Cutting hexacene into fragments: lower bounds in the Hubbard model

The molecule is C₂₆H₁₆, with the SMILES c1ccc2cc3cc4cc5cc6ccccc6cc5cc4cc3cc2c1. Its 26 carbons, numbered in that order, have one π orbital each, and the 31 bonds are 1–2–…–26, 1–26, 4–25, 6–23, 8–21, 10–19 and 12–17. The Hamiltonian is H = −t Σ hᵢⱼ + U Σ nᵢ↑nᵢ↓, where hᵢⱼ = Σσ (c†ᵢσ cⱼσ + h.c.) hops along a bond. Here t = 1 and U = 6, so energies are in units of t.

We bound E₀, the lowest energy of this finite lattice model with 26 π electrons, using interacting pieces of at most six atoms.

Bounds are rounded outwards (lower ones down, upper ones up, after a tiny safety margin that can shift even round values). Gaps and percentages come from the printed numbers.

From above, the best determinant found, which breaks spin symmetry with |n↑ − n↓| up to 0.89, gives −9.934 and a matrix-product state of bond dimension 300 gives E₀ ≤ −12.442, with a hopping energy of −23.0. For a lower bound, put xᵢ = nᵢ − 1 and qᵢ = xᵢ²/2. Since Σxᵢ = 0, the on-site terms equal 6Σqᵢ. If H is cut into pieces, E₀ is at least the sum of their lowest eigenvalues, each taken over all electron numbers N and spins S (Anderson's bound).

Start with the bonds. Each term is shared equally among those of the 31 pieces that contain it. Like pieces share a row.

piece | how many | N, S | energy ≥
−h₁₂ + 3(q₁ + q₂) | 6 | 2, 0 | −1.0001
−h₃₄ + 3q₃ + 2q₄ | 20 | 2, 0 | −1.1085
−h₄,₂₅ + 2(q₄ + q₂₅) | 5 | 2, 0 | −1.2361

So E₀ ≥ −6×1.0001 − 20×1.1085 − 5×1.2361 = −34.3511. The pieces' ground states disagree: ⟨q₄⟩ is 0.117 in {3, 4} but 0.138 in {4, 25} (the symmetry-averaged trial state has 0.080). Moving a little of a term to the piece where it contributes the higher energy raises the sum.

The next table tunes the shares, then adds a free-electron piece that spans the whole graph (its minimum is −Σ|one-electron levels|), and then lets overlapping pieces trade terms Sᵢ·Sⱼ, xᵢxⱼ and longer hops that cancel in the sum.

pieces | how many | atoms in each | equal | tuned | free piece | trades | gap/hopping energy | seconds
bonds | 31 | 2 | −34.36 | −34.25 | −28.17 | −28.17 | 68% | 1.8
stars (an atom and its neighbours) | 26 | 3–4 | −19.61 | −15.93 | −15.93 | −15.77 | 14% | 3.3
connected triples | 46 | 3 | −21.87 | −19.10 | −19.10 | −19.08 | 29% | 4.4
hexagons | 6 | 6 | −16.39 | −16.37 | −16.37 | −16.36 | 17% | 7.1
connected sets of four | 76 | 4 | −21.08 | −15.58 | −15.58 | −14.90 | 11% | 34
bonds with all their neighbours | 31 | 4–6 | −18.65 | −14.70 | −14.70 | −14.27 | 7.9% | 60

For the bonds with all their neighbours, the three steps remove 64%, 0% and 7% of the equal shares' gap. The stars end above the hexagons, although the latter have up to six atoms.

Here is a whole certificate on the bonds with all their neighbours, with the shares from the column “tuned” rounded. Seven pieces are left with no terms. Copies are images under the symmetries of H. A piece's slack is its mean in the symmetry-averaged trial state less its bound.

piece | copies | N, S | energy ≥ | slack
−h₁₂ − 0.55(h₁,₂₆ + h₂₃) + 5.55(q₁ + q₂) + 0.5(q₃ + q₂₆) | 2 | 4, 0 | −1.075 | 0.120
−0.45(h₁,₂₆ + h₄,₂₅) − 0.65h₂₄,₂₅ − 0.95h₂₅,₂₆ + 0.45q₁ − 0.1q₄ + 1.15q₂₄ + 5.5q₂₅ + 5.45q₂₆ | 4 | 4, 0 or 6, 0 | −1.171 | 0.177
−0.05(h₃₄ + h₄₅ + h₄,₂₅) + 0.05(q₃ + q₂₅) + 0.4q₄ + 0.35q₅ | 4 | 4, 1 | −0.073 | 0.026
0.05(q₄ + q₂₅) | 2 | 2, 0 or 2, 1 | −0.001 | 0.009
−0.3h₄₅ − 0.8h₅₆ − 0.5h₆₇ − 0.35h₆,₂₃ + 0.1q₄ + 4.15(q₅ + q₆) + 0.85q₇ + 0.05q₂₃ | 4 | 5, 1/2 | −0.939 | 0.159
−0.2h₅₆ − 0.3h₆₇ − 0.15h₆,₂₃ − 0.1h₇₈ + 0.35q₅ + 1.75q₆ + 1.65q₇ − 0.05q₈ + 0.1q₂₃ | 4 | 5, 1/2 | −0.340 | 0.058
−0.2h₆₇ − 0.55h₇₈ − 0.35h₈₉ − 0.25h₈,₂₁ − 0.05q₆ + 2.9q₇ + 2.95q₈ + 0.6q₉ + 0.1q₂₁ | 4 | 5, 1/2 | −0.644 | 0.109

So E₀ ≥ −2×1.075 − 4×1.171 − 4×0.073 − 2×0.001 − 4×0.939 − 4×0.340 − 4×0.644 = −14.820. The slacks of all copies add up to 2.374, which is this certificate's gap up to rounding, and 30% of that lies in the piece on {1, 4, 24, 25, 26} and its images. The best entry in the table of all the cuts gives −14.27 ≤ E₀ ≤ −12.442.